Is there a gap in a chain of 4 species with biased exchange?

Each site of an infinite chain has the states |0⟩, |1⟩, |2⟩, |3⟩, and H = Σhᵢ, where hᵢ acts on 2 consecutive sites as P₁ + P₂ + P₃ + 2P₄ + 3P₅ + P₆, with orthogonal projectors on
P₁: 2|01⟩ − |10⟩
P₂: |02⟩ − 3|20⟩
P₃: |03⟩ − 2|30⟩
P₄: |12⟩ − 3|21⟩
P₅: |13⟩ − 3|31⟩
P₆: |23⟩ − 3|32⟩
Bound Δ, the infimum of the positive spectrum over all finite defects and domain walls between zero-energy states.

All bounds are rounded outwards (lower ones down, upper ones up). The percentage after “at least” comes from the printed bounds, and is rounded down.

The moves conserve the counts N(1), N(2) and N(3). Up to period 3, the repeating patterns on which no term acts are 0, 1, 2 and 3.

Upper bounds. H maps a finite defect in such patterns only to other shapes and positions of it, and any positive level among these is at least Δ (z is the Bloch phase per step, tried at ±1). A search of hundreds of defects for low levels gave these examples:
- …111 2 111… only hops, in steps of 1. On it 5H = 10 − 3z − 3z⁻¹. At z = 1 this is 4/5.
- …000 2 000… only hops, in steps of 1. On it 10H = 10 − 3z − 3z⁻¹. At z = 1 this is 2/5.
- …000 1 000… only hops, in steps of 1. On it 5H = 5 − 2z − 2z⁻¹. At z = 1 this is 1/5.

On 3 sites, h₁+h₂ splits the strings on which it acts into connected classes. Those with the lowest nonzero levels are:
001 010 100 (and 3 more with this spectrum): [[4,−2,0], [−2,5,−2], [0,−2,1]]/5, eigenvalues 0, 3/5, 7/5
002 020 200 (and 3 more with this spectrum): [[1,−3,0], [−3,10,−3], [0,−3,9]]/10, eigenvalues 0, 7/10, 13/10
012 021 102 120 201 210: [[10,−6,−4,0,0,0], [−6,19,0,0,−3,0], [−4,0,3,−3,0,0], [0,0,−3,11,0,−6], [0,−3,0,0,17,−4], [0,0,0,−6,−4,20]]/10, characteristic polynomial x(2500x⁵ − 20000x⁴ + 60950x³ − 87900x² + 59784x − 15379), eigenvalues 0, 0.757, 0.928, 1.55, 2.23, …
013 031 103 130 301 310: [[11,−9,−4,0,0,0], [−9,29,0,0,−4,0], [−4,0,4,−4,0,0], [0,0,−4,11,0,−9], [0,−4,0,0,16,−4], [0,0,0,−9,−4,29]]/10, characteristic polynomial x(50x² − 200x + 119)(50x³ − 300x² + 519x − 270), eigenvalues 0, (20 − 9√2)/10, 1.01, 1.55, (20 + 9√2)/10, …
023 032 203 230 302 320: [[2,−3,−3,0,0,0], [−3,11,0,0,−4,0], [−3,0,11,−4,0,0], [0,0,−4,9,0,−3], [0,−4,0,0,9,−3], [0,0,0,−3,−3,18]]/10, characteristic polynomial x(x − 2)(100x² − 200x + 83)², eigenvalues 0, (10 − √17)/10 (×2), (10 + √17)/10 (×2), 2

Lower bounds. Let εₘ be the least nonzero level of m consecutive terms with open ends. Terms more than 1 apart commute, so their products are ≥ 0, and ‖h‖ ≤ 3. Squaring the block and adding its translates, as Knabe did, then gives Δ ≥ (mεₘ − 3)/(m − 1), which no length below makes positive. A semidefinite program also finds a γ for which H² − γH splits into positive m-term pieces and positive distant products, so Δ ≥ γ.
m | largest matrix | εₘ ≥ | in the class of | unknowns in the program | γ | seconds
2 | 6 | 0.5876 | 023 | 6 | 0.199999 | 0.04
3 | 24 | 0.4246 | 0023 | – | not run | 0.02
4 | 60 | 0.3462 | 00023 | – | not run | 0.05
5 | 180 | 0.3026 | 000023 | – | not run | 0.2

A short certificate, checked exactly, is M = {h₁,h₂} + ΣᵢΣ_P aᵢ(P) g(P) Pᵢ ≥ 0, where h = Σg(P) P:
projector | g | a₁, a₂ | g − Σa
P₁, P₃ | 1 | 2/5, 2/5 | 1/5
P₂ | 1 | 1/2, 3/10 | 1/5
P₄ | 2 | 1, 4/5 | 1/5
P₅ | 3 | 3/2, 13/10 | 1/5
P₆ | 1 | 1/3, 7/15 | 1/5
The anticommutators have total weight 1 at distance 1, as in H², and farther terms commute and have products ≥ 0. So the translates of M add up to at most H² − (1/5)H, and Δ ≥ 1/5. On the tightest classes of connected states on which a term acts, M is
001 010 100 (and 3 more with this spectrum): [[8,−12,4], [−12,18,−6], [4,−6,2]]/25, eigenvalues 0 (×2), 28/25
002 020 200 (and 1 more with this spectrum): [[3,−12,9], [−12,50,−42], [9,−42,45]]/100, characteristic polynomial x(5000x² − 4900x + 273), eigenvalues 0, 0.0593, 0.921
012 021 102 120 201 210: [[80,−102,−28,12,18,0], [−102,185,24,0,−93,12], [−28,24,15,−21,0,18], [12,0,−21,83,24,−126], [18,−93,0,24,221,−124], [0,12,18,−126,−124,260]]/100, eigenvalues 0, 0.0551, 0.154, 1.30, 2.62, …
013 031 103 130 301 310: [[119,−207,−36,16,36,0], [−207,467,36,0,−156,16], [−36,36,24,−36,0,36], [16,0,−36,125,36,−225], [36,−156,0,36,192,−156], [0,16,36,−225,−156,521]]/100, eigenvalues 0, 0.0687, 0.230, 1.30, 5.72, …
023 032 203 230 302 320: [[35,−69,−72,36,36,0], [−69,258,27,0,−168,36], [−72,27,267,−168,0,36], [36,0,−168,154,27,−183], [36,−168,0,27,153,−180], [0,36,36,−183,−180,657]]/300, eigenvalues 0, 0.00756, 0.0164, 1.19, 1.21, …
223 232 322 (and 1 more with this spectrum): [[14,−51,27], [−51,190,−111], [27,−111,90]]/300, characteristic polynomial x(90000x² − 88200x + 5369), eigenvalues 0, 0.0652, 0.915

The certificate meets the last defect's level, so Δ = 1/5 exactly. The level ε₅ exceeds Δ by at least 51%.